Proving the ground-state spin of a dimer of e_g ions with six electrons as the crystal field varies

The cluster has four orbitals and six electrons, with model parameters in eV:
- ion A: orbitals z² and x²−y² at ε = 0, with z² raised by 0.3; U = 1.5, J = 0.3
- ion B: orbitals z² and x²−y² at ε = −1, with z² raised by 0.3; U = 1.5, J = 0.3
Each atom has Σ εᵢnᵢ + U Σ nᵢ↑nᵢ↓, plus Kanamori's (U − 5J/2)nᵢnⱼ − 2J Sᵢ·Sⱼ + J(c†ᵢ↑c†ᵢ↓cⱼ↓cⱼ↑ + h.c.) for each pair of its orbitals. The hopping −t Σσ (c†ᵢσ cⱼσ + h.c.) has t = 1.4 for A(z²)–B(z²); t = 0.7 for A(x²−y²)–B(x²−y²).

Let H(λ) be this Hamiltonian with λ eV added to the levels of A(x²−y²) and B(x²−y²). E(S) is the finite model's lowest energy with six electrons and total spin S. Which spin is lowest at each point of 0 ≤ λ ≤ 2?

Lower bounds are rounded down, intervals where the spin is proved are rounded inwards, and those that contain a crossing outwards. Percentages come from the printed intervals.

Values on a grid prove nothing in between, but each E is a minimum of functions linear in λ, and so is concave. It therefore lies above the chord through any two lower bounds, between their points, and below the straight line ⟨H(λ)⟩ of any one trial state, whose slope is that state's occupation of the raised orbitals. The lower bounds below come from verified Cholesky factorizations (the numbers of multiplets are 10 for S = 0 and six for S = 1; 0.06 s in all), and the lines from the lowest state at each point, rounded upwards.

λ | E(0) ≥ | line above E(0) | E(1) ≥ | line above E(1)
0 | 1.3377 | 1.3378 + 3.9908λ | 1.8870 | 1.8871 + 3.0001λ
0.6 | 3.7247 | 1.3566 + 3.947λ | 3.6870 | 1.8871 + 3.0001λ
1 | 5.1662 | 2.5738 + 2.5925λ | 4.8870 | 1.8871 + 3.0001λ
1.32 | 5.8632 | 3.1639 + 2.0451λ | 5.8470 | 1.8871 + 3.0001λ
2 | 7.2347 | 3.2217 + 2.0066λ | 7.8870 | 1.8871 + 3.0001λ

Between λ = 2 and 1.32, the chord under E(1) minus the line 3.2217 + 2.0066λ above E(0) goes from 0.6521 to −0.023412, which gives S = 0 from 2 down to 1.344. Between λ = 0.6 and 0, the chord under E(0) minus the line 1.8871 + 3.0001λ above E(1) goes from 0.03754 to −0.5494, which gives S = 1 from 0.6 down to 0.5617. The points were chosen one at a time, each near the middle of a long stretch that was still open. Using every interval's chords and the lines from its two ends, they decide this much:

point added | proved | share of the range left open
0 and 2 | S = 0 on (0, 0.55) and (1.35, 2) | 40%
1 | S = 0 on (0, 0.55) and (1.35, 2); S = 1 on (0.67, 1.29) | 9.0%
0.6 | S = 0 on (0, 0.56) and (1.344, 2); S = 1 on (0.562, 1.299) | 2.4%
1.32 | S = 0 on (0, 0.56) and (1.3373, 2); S = 1 on (0.5617, 1.3362) | 0.14%

The singlet and the triplet cross somewhere in 0.5600 ≤ λ ≤ 0.5617. At λ = 0.6 their lines' slopes are 3.947 and 3.0001, so raising λ favours the triplet. The triplet and the singlet cross somewhere in 1.3362 ≤ λ ≤ 1.3373. At λ = 1.32 their lines' slopes are 3.0001 and 2.0451, so raising λ favours the singlet.